Choosing moments to bound the energy of the dianion of octalene in the Hubbard model

The neutral parent is C₁₄H₁₂, with the SMILES C1=CC=CC2=C(C=C1)C=CC=CC=C2. Its 14 carbons, numbered in that order, have one π orbital each, and the 15 bonds are 1–2–…–8, 9–10–11–12–13–14, 1–8, 5–14 and 6–9. The Hamiltonian is H = −t Σ hᵢⱼ + U Σ nᵢ↑nᵢ↓, where hᵢⱼ = Σσ (c†ᵢσ cⱼσ + h.c.) hops along a bond. Here t = 1 and U = 3, so energies are in units of t.

E₀ is the lowest energy of this finite lattice model with 16 π electrons. Which of 11 families of constraints raise a lower bound on it most cheaply?

Bounds are rounded outwards (lower ones down, upper ones up), and in the table of candidates, shares between 1.5% and 2% are rounded down. Unless stated otherwise, gaps and percentages come from the printed numbers.

The Hückel levels are ±2.263, ±1.802, ±1.596, ±1.516, ±1.247, ±0.445 and ±0.183, so 16 free electrons close a shell below a gap of 0.262, at a total of −17.74. With the interaction, the best determinant found, which breaks spin symmetry with |n↑ − n↓| up to 0.51, gives E₀ ≤ −4.363, and a matrix-product state of bond dimension 200 gives E₀ ≤ −5.933. Their difference, 1.570, serves as the correlation energy.

A ground state makes the matrix ⟨A†B⟩ positive semidefinite for A, B in any list of operators, and has ⟨A†(Σnᵢ − 16)⟩ = 0, so the least ⟨H⟩ under these conditions is a lower bound. The first list has 1, cᵢσ, nᵢ, nᵢ↑nᵢ↓, cᵢ↑cᵢ↓, the spins Sᵢ and their adjoints. Averaging over spin rotations and the four permutations of the atoms that preserve H leaves 194 unknown moments, and the bound is −11.738. No state has the optimal moments found. They make atom 4 empty, single and double with probabilities p₀ = 0.000, p₁ = 0.921 and p₂ = 0.079, for which Cauchy–Schwarz limits √(⟨h₃₄⟩² + ⟨h₄₅⟩²) to √(8p₁)(√p₀ + √p₂) = 0.76, yet they have √(1.427² + 1.008²) = 1.75.

At atom 5 the equations of motion are
  [c₅↑, H] = −c₄↑ − c₆↑ − c₁₄↑ + 3n₅↓c₅↑,
  [n₅↓c₅↑, H] = 3n₅↓c₅↑ − (n₅↓c₄↑ − S⁻₅c₄↓ + c†₄↓c₅↑c₅↓) − (n₅↓c₆↑ − S⁻₅c₆↓ + c†₆↓c₅↑c₅↓) − (n₅↓c₁₄↑ − S⁻₅c₁₄↓ + c†₁₄↓c₅↑c₅↓).
They suggest some of these 11 candidates, each taken together with adjoints, spin-rotated images and i ↔ j:
- Hubbard operators: nᵢ↓cᵢ↑ on the 14 atoms
- spin-flip hops: c†ᵢ↑cⱼ↓ on the 15 bonds
- singlet pairs: cᵢ↑cⱼ↓ − cᵢ↓cⱼ↑ on the 15 bonds
- spin-dressed electrons: Sᶻᵢcⱼ↑ + S⁻ᵢcⱼ↓ on the 15 bonds
- charge-dressed electrons: nᵢcⱼ↑ on the 15 bonds
- pair-dressed holes: c†ⱼ↓cᵢ↑cᵢ↓ on the 15 bonds
- spin twists: Sᵢ×Sⱼ on the 15 bonds
- distant pair dressings: c†ₖ↓cᵢ↑cᵢ↓ on the 18 pairs i, k two bonds apart
- distant pairs: cᵢσ cₖσ′ on the 18 pairs i, k two bonds apart
- two-site density matrices: ρ ⪰ 0 on the 15 bonds
- stationarity conditions: ⟨[H, A†B]⟩ = 0, true of any eigenstate, for A and B of the form cᵢ↑ or nᵢ↓cᵢ↑

Each round tries every candidate left. The table gives the share of the remaining gap that it closes, and in brackets the moments that it adds. Of those that close at least 2% and a third of the round's largest share, the best per added moment is kept. A row ends when its family is kept. We stop after six rounds. Figures for sets whose bounds aren't printed use unrounded values.

candidate | round 1 | round 2 | round 3 | round 4 | round 5 | round 6
Hubbard operators | 77% (74) | 67% (61)
spin-flip hops | 0.2% (117) | 18% (109) | 2% (109) | 1% (100) | 1% (100) | 0.1% (90)
singlet pairs | 24% (85) | 19% (77) | 0% (77) | 0% (77) | 1% (57) | 4% (52)
spin-dressed electrons | 0% (214) | 32% (201) | 48% (291)
charge-dressed electrons | 28% (214) | 9% (201) | 12% (291) | 5% (469) | 12% (685) | 17% (829)
pair-dressed holes | 40% (205) | 21% (197) | 4% (287) | 5% (465) | 13% (677)
spin twists | 0% (32) | 13% (32) | 1% (32) | 0.1% (32) | 0.1% (32) | 0% (32)
distant pair dressings | 1% (269) | 2% (269) | 7% (368) | 7% (587)
distant pairs | 0% (154) | 0.1% (154) | 0% (145) | 0.4% (145) | 2% (121) | 1.6% (105)
two-site density matrices | 32% (13)
stationarity conditions | 0% (82) | 0.4% (79) | 0.4% (61) | 0.3% (61) | 1% (61) | 1.7% (47)

round | added | moments | largest block | seconds for the kept set | E₀ ≥ | gap/correlation energy
1 | two-site density matrices | 207 | 8 | 0.2 | −9.859 | 250%
2 | Hubbard operators | 268 | 8 | 0.3 | −7.226 | 82%
3 | spin-dressed electrons | 559 | 16 | 0.9 | −6.607 | 43%
4 | distant pair dressings | 1146 | 25 | 4.0 | −6.563 | 40%
5 | pair-dressed holes | 1823 | 33 | 9.2 | −6.479 | 35%
6 | charge-dressed electrons | 2652 | 41 | 29 | −6.384 | 29%

The spin-dressed electrons work together with the two-site density matrices: they raise the bound by under 0.001 in round 1, but by 1.258 in round 2. Once the two-site density matrices are in, the gain from charge-dressed electrons falls from 1.621 to 0.344. Leaving one family out of the final set multiplies its gap by 1.00 (two-site density matrices), 2.6 (Hubbard operators), 1.81 (spin-dressed electrons), 1.22 (distant pair dressings), 1.23 (pair-dressed holes) and 1.21 (charge-dressed electrons).

Here are some uncertified moments of the optima found, beside the symmetry-averaged trial state's. Some spin correlations are left out.

moment | round 1 | round 2 | round 6 | trial state
⟨n₁⟩ | 1.142 | 1.140 | 1.140 | 1.122
⟨n₃⟩ | 1.144 | 1.140 | 1.141 | 1.147
⟨n₄⟩ | 1.143 | 1.138 | 1.137 | 1.124
⟨n₅⟩ | 1.141 | 1.163 | 1.163 | 1.213
⟨n₁↑n₁↓⟩ | 0.186 | 0.212 | 0.225 | 0.221
⟨n₃↑n₃↓⟩ | 0.192 | 0.215 | 0.226 | 0.240
⟨n₄↑n₄↓⟩ | 0.183 | 0.202 | 0.219 | 0.225
⟨n₅↑n₅↓⟩ | 0.163 | 0.240 | 0.256 | 0.307
⟨h₁₂⟩ | 1.218 | 1.130 | 1.135 | 1.249
⟨h₁₈⟩ | 1.238 | 1.118 | 1.076 | 0.946
⟨h₃₄⟩ | 1.221 | 1.155 | 1.147 | 1.263
⟨h₄₅⟩ | 1.078 | 1.003 | 0.990 | 0.929
⟨h₅₆⟩ | 0.975 | 0.842 | 0.851 | 0.944
⟨S₁·S₂⟩ | – | – | −0.263 | −0.310
⟨S₁·S₈⟩ | – | – | −0.239 | −0.164
⟨S₃·S₄⟩ | – | – | −0.274 | −0.303
⟨S₄·S₅⟩ | – | – | −0.187 | −0.131

The mean occupations per one-electron orbital, each rounded on its own, are:

level | round 1 | round 2 | round 6 | trial state
−2.263 | 1.998 | 1.999 | 1.946 | 1.940
−1.802 | 2.000 | 2.000 | 1.926 | 1.913
−1.596 | 1.998 | 1.982 | 1.930 | 1.914
−1.516 | 1.999 | 1.943 | 1.939 | 1.920
−1.247 | 1.995 | 1.905 | 1.923 | 1.900
−0.445 | 1.990 | 1.752 | 1.871 | 1.857
−0.183 | 1.991 | 1.658 | 1.817 | 1.933
0.183 | 1.582 | 1.310 | 1.385 | 1.797
0.445 | 0.423 | 0.902 | 0.697 | 0.270
1.247 | 0.010 | 0.187 | 0.147 | 0.139
1.516 | 0.005 | 0.126 | 0.116 | 0.118
1.596 | 0.002 | 0.109 | 0.113 | 0.113
1.802 | 0.002 | 0.075 | 0.106 | 0.106
2.263 | 0.006 | 0.051 | 0.085 | 0.081

With the multipliers checked in interval arithmetic, the families kept give −6.384 ≤ E₀ ≤ −5.933. For other values of U, here is the bracket with the first list and Hubbard operators, and the share of it that one more family closes.

U | 1 | 2 | 4 | 8 | 16
E₀ ≤ | −13.379 | −9.458 | −2.729 | 7.988 | 25.824
E₀ ≥ | −13.722 | −10.314 | −4.447 | 5.436 | 22.851
spin-flip hops | 0% | 0% | 0% | 0% | 0%
singlet pairs | 0% | 0% | 0% | 0% | 0%
spin-dressed electrons | 47% | 49% | 49% | 51% | 52%
charge-dressed electrons | 10% | 12% | 14% | 22% | 35%
pair-dressed holes | 2% | 1% | 1% | 1% | 1%
spin twists | 0% | 0% | 0% | 0% | 0%
distant pair dressings | 14% | 10% | 6% | 4% | 2%
distant pairs | 0% | 0% | 0% | 0% | 0%
two-site density matrices | 0% | <0.1% | 8% | 30% | 55%
stationarity conditions | 0% | <0.1% | 0.1% | 0.2% | 0.2%